Is there a gap in a four-state chain with the moves 01 ↔ 10, 02 ↔ 20, 03 ↔ 12 ↔ 30 and 21 ↔ 22?

Each site of an infinite chain has the states |0⟩, |1⟩, |2⟩, |3⟩, and H = Σhᵢ, where hᵢ acts on 2 consecutive sites as P₁ + P₂ + P₃ + P₄ + P₅, with orthogonal projectors on
P₁: |01⟩ − |10⟩
P₂: |02⟩ + 3|20⟩
P₃: 3|03⟩ − 2|12⟩ + |30⟩
P₄: |21⟩ + 2|22⟩
P₅: |32⟩
Bound Δ, the infimum of the positive spectrum over all finite defects and domain walls between zero-energy states.

Lower bounds on the levels εₘ are rounded down.

The moves conserve the count N(1) + N(2) + 2N(3). Up to period 3, the repeating patterns on which no term acts are 0, 1, 3, 13, 113 and 133.

On 3 sites, h₁+h₂ splits the strings on which it acts into connected classes. Those with the lowest nonzero levels are:
013 103 112 130: [[7,−7,0,0], [−7,16,−6,3], [0,−6,4,−2], [0,3,−2,1]]/14, characteristic polynomial x²(28x² − 56x + 19), eigenvalues 0 (×2), (14 − 3√7)/14, (14 + 3√7)/14
021 022 201 202 210 220: [[3,4,3,0,0,0], [4,9,0,3,0,0], [3,0,14,0,−5,0], [0,3,0,10,0,3], [0,0,−5,0,7,4], [0,0,0,3,4,17]]/10, eigenvalues 0.0107, 0.345, 0.772, 1.23, …
023 203 211 212 221 222 230: [[7,21,0,0,0,0,0], [21,108,0,−30,0,0,15], [0,0,14,0,28,0,0], [0,−30,0,34,0,28,−10], [0,0,28,0,70,28,0], [0,0,0,28,28,112,0], [0,15,0,−10,0,0,5]]/70, characteristic polynomial x²(x − 1)(3500x⁴ − 14000x³ + 15975x² − 3950x + 127), eigenvalues 0 (×2), 0.0377, 0.286, 1, 1.71, …
031 032 121 122 301 302 310 320: [[45,0,−30,0,15,0,0,0], [0,115,0,−30,0,15,0,0], [−30,0,34,28,−10,0,0,0], [0,−30,28,76,0,−10,0,0], [15,0,−10,0,40,0,−35,0], [0,15,0,−10,0,12,0,21], [0,0,0,0,−35,0,35,0], [0,0,0,0,0,21,0,133]]/70, eigenvalues 0, 0.0116, 0.0955, 0.724, 1, …

Lower bounds. Let εₘ be the least nonzero level of m consecutive terms with open ends. Terms more than 1 apart commute, so their products are ≥ 0, and ‖h‖ ≤ 1. Squaring the block and adding its translates, as Knabe did, then gives Δ ≥ (mεₘ − 1)/(m − 1), which no length below makes positive. A semidefinite program also looks for a γ for which H² − γH splits into positive m-term pieces and positive distant products, so Δ ≥ γ.
m | largest matrix | εₘ ≥ | in the class of | unknowns in the program | γ | seconds
2 | 8 | 0.0107 | 021 | 5 | fails (≈ −0.94) | 0.03
3 | 30 | 0.00127 | 0213 | 97 | fails (≈ −0.20) | 0.09
4 | 108 | 0.000700 | 02133 | – | not run | 0.07

Upper bounds. H maps a finite defect in such patterns only to other shapes and positions of it, and any positive level among these is at least Δ (z is the Bloch phase per step, tried at ±1). A search of hundreds of defects for low levels gave these examples:
- …333 0 333… and …333 12 333… form a closed class, which travels in steps of 1. On it 14H = [[10+3z+3z⁻¹,−2−6z⁻¹], [−2−6z,4]]. At z = −1 there is 1 zero mode, and the next level is 4/7.
- …000 2 000… only hops, in steps of 1. On it 10H = 10 + 3z + 3z⁻¹. At z = −1 this is 2/5.
- …000 1 000… only hops, in steps of 1. On it 2H = 2 − z − z⁻¹. Its rank is 0 at z = 1 but 1 at z = −1. So a band rises continuously from zero, as about 0.50 times the squared change in wave number.

Hence Δ = 0, and no block of any length could give a positive bound.